Building the Kantorovich potential of four electrons on 8 sites of a face-centred cubic lattice

A finite lattice model has four electrons, at most one per site. With coordinates in units of 1/√2, the sites are A (1,0,0), B (0,1,0), C (1,2,0), D (0,0,1), E (1,1,1), F (0,2,1), G (2,2,1), H (1,2,2). The Coulomb pair energy 120/r is rounded to w = 120, 85, 69, 60 at squared distances r² = 1, 2, 3, 4. The mean occupations are ρ = A 0.5, B 0.7, C 0.3, D 0.3, E 0.2, F 0.3, G 0.8, H 0.9. A plan is a mixture of configurations (lists of occupied sites) with these means, and V is the least mean repulsion of any plan. No quantum state with these occupations has less.

The pair energies are
    B   C   D   E   F   G   H
A 120  85 120 120  69  69  60
B     120 120 120 120  69  69
C          69 120 120 120  85
D             120  85  60  69
E                 120 120 120
F                      85 120
G                         120

Given any potential u on the sites, call a configuration's repulsion minus its sum of u its net energy. If c is the lowest of the 70 net energies, averaging gives V ≥ c + Σ u_i ρ_i. Start from u = 0. The lowest configurations are ACDH, ADFG, so V ≥ c = 85 + 120 + 60 + 69 + 85 + 69 = 488.

If every lowest configuration has at most k electrons in a set S, but ρ(S) > k, raising u on S by δ gains δ(ρ(S) − k), until a fuller configuration ties. Each step scans many sets for an S with a large gain. It lists the configurations that are lowest, then one that ties with them soonest and its present net energy. A site written twice counts double, and is raised by 2δ.
1. S = BCEFGH has ρ = 3.2 but gets 2 from ACDH, ADFG. ABGH has 3 there, at 507, so δ = 19. Now u = (0, 19, 19, 0, 19, 19, 19, 19), c = 450, V ≥ 510.8.
2. S = E has ρ = 0.2 but gets none from ABGH, ACDH, ADFG, BDGH. AEFG has 1 there, at 583 − 19 − 19 − 19 = 526, so δ = 76. Now u = (0, 19, 19, 0, 95, 19, 19, 19), c = 450, V ≥ 526.
3. S = BCF has ρ = 1.3 but gets 1 from ABGH, ACDH, ADFG, AEFG, BDGH, CDEH. ABFG has 2 there, at 532 − 19 − 19 − 19 = 475, so δ = 25. Now u = (0, 44, 44, 0, 95, 44, 19, 19), c = 425, V ≥ 533.5.
4. S = CFGH has ρ = 2.3 but gets 2 from ABFG, ABGH, ACDH, ADFG, AEFG, BCDH, BDGH, CDEH. ACFH has 3 there, at 539 − 44 − 44 − 19 = 432, so δ = 7. Now u = (0, 44, 51, 0, 95, 51, 26, 26), c = 411, V ≥ 535.6.
5. S = BCEFGH has ρ = 3.2 but gets at most 3 from ABFG, ABGH, ACDH, ACFH, ADFG, AEFG, BCDH, BDGH, CDEH, CDFG. BCEH has 4 there, at 634 − 44 − 51 − 95 − 26 = 418, so δ = 7. Now u = (0, 51, 58, 0, 102, 58, 33, 33), c = 390, V ≥ 537.
6. S = CEFGGHH has ρ = 4.2 but gets at most 4 from ABFG, ABGH, ACFH, AEFG, BCDH, BCEH, BDGH, BEFG, CDEH, CDFG. AFGH has 5 there, at 523 − 58 − 33 − 33 = 399, so δ = 9. Now u = (0, 51, 67, 0, 111, 67, 51, 51), c = 354, V ≥ 538.8.

The lowest configurations can now be mixed into ρ, and such a plan attains the bound:
probability | configuration | repulsion | sum of u
0.3 | ABGH | 120 + 69 + 60 + 69 + 69 + 120 = 507 | 153
0.2 | ACFH | 85 + 69 + 60 + 120 + 85 + 120 = 539 | 185
0.2 | BDGH | 120 + 69 + 69 + 60 + 69 + 120 = 507 | 153
0.2 | BEGH | 120 + 69 + 69 + 120 + 120 + 120 = 618 | 264
0.1 | CDFG | 69 + 120 + 120 + 85 + 60 + 85 = 539 | 185
Hence V = 0.3·507 + 0.2·539 + 0.2·507 + 0.2·618 + 0.1·539 = 538.8, which is 96.45 below the mean field, Σ_{i<j} w_ij ρ_i ρ_j = 635.25. Relative to that 96.45, the gap was 53% initially, 29% after step 1, 5.5% after step 3 and 1.9% after step 5.